Rydberg blockade on a 15-site patch of the square lattice, at detuning Δ = 6

15 atoms sit on a square grid of spacing 1 (dots are empty):
  .  1  .  2  .
  3  4  5  6  7
  .  8  9 10  .
  . 11 12 13  .
  . 14  . 15  .
A radius of 2.1 blockades 48 pairs. No such pair may be doubly excited. In units of half the Rabi frequency, H = −Σ σˣᵢ − Δk on the allowed configurations, where k counts excited atoms and Δ = 6. Bound the lowest energy E₀.

Bounds, including those on Hψ/ψ, ⟨k⟩ and the cliques' levels, are rounded outwards (lower ones down, upper ones up) unless marked ≈. Widths come from the printed bounds.

Keeping the blockade only inside the cliques {1,3,4,8}, {2,5,6,7,10}, {9,11,12,13}, {14,15} enlarges the space, which can only lower the energy. Each clique is then a superatom whose drive grows as √size, with lowest level −(6 + √(36 + 4×5))/2 > −6.742, −(6 + √(36 + 4×4))/2 > −6.606 and −(6 + √(36 + 4×2))/2 > −6.317, so E₀ ≥ −6.742 − 2×6.606 − 6.317 = −26.271.

Off-diagonal elements are ≤ 0, so E₀ ≥ min Hψ/ψ for any ψ > 0 (Barta). The N(k) configurations with k excitations leave at most F(k) atoms free to be excited. Take ψ = 1.75ᵏ. Then Hψ/ψ (last column) is lowest for an excited set that leaves the most free:
k | N | such a set | its free atoms | F | −k/1.75 − 6k − 1.75F ≥
0 | 1 | {} | {1…15} | 15 | −26.25
1 | 15 | {3} | {2,6,7,9…15} | 10 | −24.08
2 | 57 | {1,7} | {9,11…15} | 6 | −23.65
3 | 64 | {3,11,15} | {2,6,7} | 3 | −24.97
4 | 16 | {1,6,11,15} | {} | 0 | −26.29
So this ψ gives E₀ ≥ −26.29. From above, ψ = 5.8ᵏ weights the rows by N×33.64ᵏ, mostly k = 3 (10.6%) and k = 4 (89.1%). The unrounded weights give ⟨k⟩ ≥ 3.8883, so E₀ ≤ −(6 + 2/5.8)⟨k⟩ ≤ −24.67.

Now let ψ be any function of k. Barta gives E₀ ≥ −25.86 if every ratio r(k) = ψ(k+1)/ψ(k) has F(k)r(k) ≤ 25.86 − 6k − k/r(k−1). Rounding each down:
  r(0) = 25.86/15 → 1.724
  r(1) = (25.86 − 6 − 1/1.724)/10 → 1.927
  r(2) = (25.86 − 12 − 2/1.927)/6 → 2.137
  r(3) = (25.86 − 18 − 3/2.137)/3 → 2.152
and finally 25.86 − 24 − 4/2.152 ≈ 0.0013 ≥ 0. This is a tridiagonal eigenproblem with squared off-diagonals (k+1)F(k) = 15, 20, 18, 12. Rayleigh's upper bound replaces F(k) by its mean (k+1)N(k+1)/N(k), giving 15, 2²×57/15 ≈ 15.2, 3²×64/57 ≈ 10.1, 4²×16/64 ≈ 4.00.

Or each excited atom brings its own factor:
atoms | neighbours | factor | true occupation ≈
3, 7 | 3: {1,4,5,8} | 2.16 | 0.67
14, 15 | 14: {8,11,12,15} | 2.74 | 0.48
1, 2 | 1: {2,3,4,5,8} | 2.16 | 0.23
11, 13 | 11: {4,8,9,12,13,14} | 2.25 | 0.24
4, 6 | 4: {1,3,5,6,8,9,11} | 2.15 | 0.05
9 | 9: {4,5,6,8,10,11,12,13} | 2.24 | 0.48
12 | 12: {5,8,9,10,11,13,14,15} | 0.15 | 0.0001
8, 10 | 8: {1,3,4,5,9,10,11,12,14} | 0.15 | <0.0001
5 | 5: {1,2,3,4,6…10,12} | 0.14 | <0.0001
Of the 153 configurations, none is worse than the first of these three:
  {5,13,14} excited, none free: −18 − 1/0.14 − 1/2.25 − 1/2.74 ≥ −25.953
  none excited, all free: −4×2.16 − 2×2.15 − 0.14 − 3×0.15 − 2.24 − 2×2.25 − 2×2.74 ≥ −25.750
  {7,13,14} excited, {1,3,4} free: −18 − 1/2.16 − 1/2.25 − 1/2.74 − 2×2.16 − 2.15 ≥ −25.743
So E₀ ≥ −25.953, against −26.29 with one factor.

Barta's and Rayleigh's bounds, each optimized separately, with parameters counted after symmetry and widths relative to the 1.1645 that driving provably gains below −24:
  ψ(k), from the two tridiagonal eigenvalues (4 parameters): [−25.8590, −24.6857], 101%
  a factor per excited atom (9 parameters): [−25.7379, −25.0962], 55%
  × a function of k (12 parameters): [−25.6167, −25.0972], 45%
  × a factor per free atom (20 parameters): [−25.2085, −25.1618], 4.0%
  × pair factors at distance 2 in the blockade graph (41 parameters, 0.1 s): [−25.1935, −25.1627], 2.6%
  eigenvector (all 153 configurations): [−25.1646, −25.1645]

With 41 parameters, the ψ found by minimizing ⟨H⟩ has min Hψ/ψ ≈ −49.51, while Barta's best ψ has ⟨H⟩ ≈ −25.1525.

Eigenvectors also give E₀ ≥ −24.2113 at Δ = 5.75 and −26.1212 at 6.25. By concavity in Δ, the ground state's ⟨k⟩ lies between 4(25.1645 − 24.2113) = 3.8128 and 4(26.1212 − 25.1645) = 3.8268. So a measurement finds one of the 16 maximum independent sets with probability ≥ ⟨k⟩ − 3 ≥ 0.8128 (numerically 0.83).